Ground-state bootstrap of two planar rotors with dipole-like coupling

The angles φⱼ have period 2π, and nⱼ = −i ∂/∂φⱼ has no cut-off. H = n₁² + n₂² + V, with
  V = −3 cos(φ₁ + φ₂) − cos(φ₁ − φ₂) + 4 cos 3φ₁ + 4 cos 3φ₂.
Bound the ground energy E₀ on both sides.

Bounds are rounded outwards (lower ones down, upper ones up). Gaps and growth factors come from the printed numbers.

The ground state is invariant under (φ₁, φ₂) → (−φ₁, −φ₂) and (φ₁, φ₂) → (φ₂, φ₁). For an angle θ, write i[H, θ] = 2κm with [θ, m] = i, and V′ = i[m, V]. The stationarity of m sin tθ is the recursion 2κt⟨m cos tθ m⟩ = ⟨V′ sin tθ⟩ − ½κt³⟨cos tθ⟩. For instance, at t = 1:
  θ = 3φ₁: κ = 9, m = (1/3)n₁, V′ = (3 sin(φ₁ + φ₂) + sin(φ₁ − φ₂) − 12 sin 3φ₁)/3
    ⟨m cos θ m⟩ = (−12 − 27⟨cos 3φ₁⟩ + ⟨cos(2φ₁ + φ₂)⟩ + 3⟨cos(2φ₁ − φ₂)⟩ − 3⟨cos(4φ₁ + φ₂)⟩ − ⟨cos(4φ₁ − φ₂)⟩ + 12⟨cos 6φ₁⟩)/108
  θ = φ₁ + φ₂: κ = 2, m = 0.5n₁ + 0.5n₂, V′ = 3 sin(φ₁ + φ₂) − 6 sin 3φ₁ − 6 sin 3φ₂
    ⟨m cos θ m⟩ = 0.375 − 0.25⟨cos(φ₁ + φ₂)⟩ − 0.75⟨cos(2φ₁ − φ₂)⟩ − 0.75⟨cos(φ₁ − 2φ₂)⟩ − 0.375⟨cos(2φ₁ + 2φ₂)⟩ + 0.75⟨cos(4φ₁ + φ₂)⟩ + 0.75⟨cos(φ₁ + 4φ₂)⟩
  θ = φ₁ − φ₂: κ = 2, m = 0.5n₁ − 0.5n₂, V′ = sin(φ₁ − φ₂) − 6 sin 3φ₁ + 6 sin 3φ₂
    ⟨m cos θ m⟩ = 0.125 − 0.25⟨cos(φ₁ − φ₂)⟩ − 0.75⟨cos(2φ₁ + φ₂)⟩ − 0.75⟨cos(φ₁ + 2φ₂)⟩ − 0.125⟨cos(2φ₁ − 2φ₂)⟩ + 0.75⟨cos(4φ₁ − φ₂)⟩ + 0.75⟨cos(φ₁ − 4φ₂)⟩

For a real periodic F, H is the local energy ε = (H exp F)/exp F plus a positive form in the operators ∂ⱼ − ∂ⱼF. Take
  F = 0.55 cos(φ₁ + φ₂) + 0.41 cos(φ₁ − φ₂) − 0.28 cos 3φ₁ − 0.28 cos 3φ₂
  ∂₁F = −0.55 sin(φ₁ + φ₂) − 0.41 sin(φ₁ − φ₂) + 0.84 sin 3φ₁
  ∂₂F = −0.55 sin(φ₁ + φ₂) + 0.41 sin(φ₁ − φ₂) + 0.84 sin 3φ₂
  ε = −1.1762 − 1.9 cos(φ₁ + φ₂) − 0.18 cos(φ₁ − φ₂) + 1.48 cos 3φ₁ + 0.3444 cos(2φ₁ + φ₂) + 0.462 cos(2φ₁ − φ₂) + 0.3444 cos(φ₁ + 2φ₂) + 0.462 cos(φ₁ − 2φ₂) + 1.48 cos 3φ₂ + 0.3025 cos(2φ₁ + 2φ₂) + 0.1681 cos(2φ₁ − 2φ₂) − 0.462 cos(4φ₁ + φ₂) − 0.3444 cos(4φ₁ − φ₂) − 0.462 cos(φ₁ + 4φ₂) − 0.3444 cos(φ₁ − 4φ₂) + 0.3528 cos 6φ₁ + 0.3528 cos 6φ₂
A sum of squares proves ε ≥ −5.5, so E₀ ≥ −5.5. With more harmonics,
  F = 1.07 cos(φ₁ + φ₂) + 0.4 cos(φ₁ − φ₂) − 0.28 cos 3φ₁ − 0.06 cos(2φ₁ − φ₂) − 0.1 cos(φ₁ − 2φ₂) − 0.19 cos 3φ₂ + 0.04 cos(4φ₁ + φ₂)
  ε = −1.86775 + 0.072 cos φ₁ + 0.12 cos φ₂ − 0.9644 cos(φ₁ + φ₂) − 0.2 cos(φ₁ − φ₂) + 1.2018 cos 3φ₁ + 0.336 cos(2φ₁ + φ₂) + 0.7058 cos(2φ₁ − φ₂) + 0.228 cos(φ₁ + 2φ₂) + 0.1741 cos(φ₁ − 2φ₂) + 2.183 cos 3φ₂ + 1.0435 cos(2φ₁ + 2φ₂) + 0.16 cos(2φ₁ − 2φ₂) + 0.048 cos 5φ₁ − 0.2188 cos(4φ₁ + φ₂) − 0.336 cos(4φ₁ − φ₂) − 0.048 cos(3φ₁ + 2φ₂) − 0.072 cos(3φ₁ − 2φ₂) − 0.12 cos(2φ₁ − 3φ₂) − 0.6099 cos(φ₁ + 4φ₂) − 0.228 cos(φ₁ − 4φ₂) + 0.336 cos 6φ₁ + 0.0928 cos(5φ₁ − φ₂) + 0.1158 cos(4φ₁ − 2φ₂) + 0.008 cos(3φ₁ + 3φ₂) + 0.024 cos(3φ₁ − 3φ₂) + 0.0592 cos(2φ₁ − 4φ₂) + 0.114 cos(φ₁ − 5φ₂) + 0.16245 cos 6φ₂ + 0.214 cos(5φ₁ + 2φ₂) − 0.1344 cos(7φ₁ + φ₂) − 0.0228 cos(4φ₁ + 4φ₂) + 0.0136 cos(8φ₁ + 2φ₂)
Now ε ≥ −5.06, so E₀ ≥ −5.06.

At level L, an operator O combines products of up to L of V's exponentials, and of up to L − 1 with one nⱼ. Every state has ⟨O†O⟩ ≥ 0, and the ground state is stationary and has ⟨O†[H, O]⟩ ≥ 0 too. The least and greatest ⟨H⟩ that they allow bound E₀, by exactly checked semidefinite duals. The gap is from the lower bound to the best trial energy, relative to the energy gained from V, −E₀ ≈ 4.28.

L | operators | lower, from ⟨O†O⟩ alone | lower | upper | gap | seconds
1 | 11 | −5.72 | −5.22 | none | 0.22 | 0.1
2 | 59 | −4.296 | −4.2857 | 0.69 | 0.0017 | 1

Trial states give E₀ ≤ −4.270 (a product state) and E₀ ≤ −4.2785 (all |nⱼ| ≤ 15). With constraints left out at level 2:

restriction | lower | distance from the best trial energy grows by
no exponential multiplies an nⱼ | −4.363 | ×12
⟨O†[H, O]⟩ ≥ 0 only at level 1, stationarity kept | −4.293 | ×2.0
no product of two exponentials | −4.41 | ×18
no new operator uses φ₁ + φ₂ | −4.374 | ×13
no new operator uses φ₁ − φ₂ | −4.337 | ×8.1

The constraints bound other means too. The last two columns are uncertified.

mean of | certified at level 2, with ⟨H⟩ ≤ the trial energy | an optimum of ⟨O†O⟩ ≥ 0 at level 1 | product state
cos(φ₁ − φ₂) | [0.803, 0.839] | 0.81 | 0.84
cos(φ₁ + φ₂) | [0.837, 0.853] | 0.83 | 0.84
cos 3φ₁ | [−0.5035, −0.4936] | −0.56 | −0.50
n₁² | [1.503, 1.567] | 1.03 | 1.55
n₁n₂ | [0.061, 0.088] | 0.071 | 0 within 10⁻⁴

The harmonic approximation min V + ½Σω, with min V ≈ −12 and ω ≈ 8.72, 9.17, gives −3.055, which is provably too high.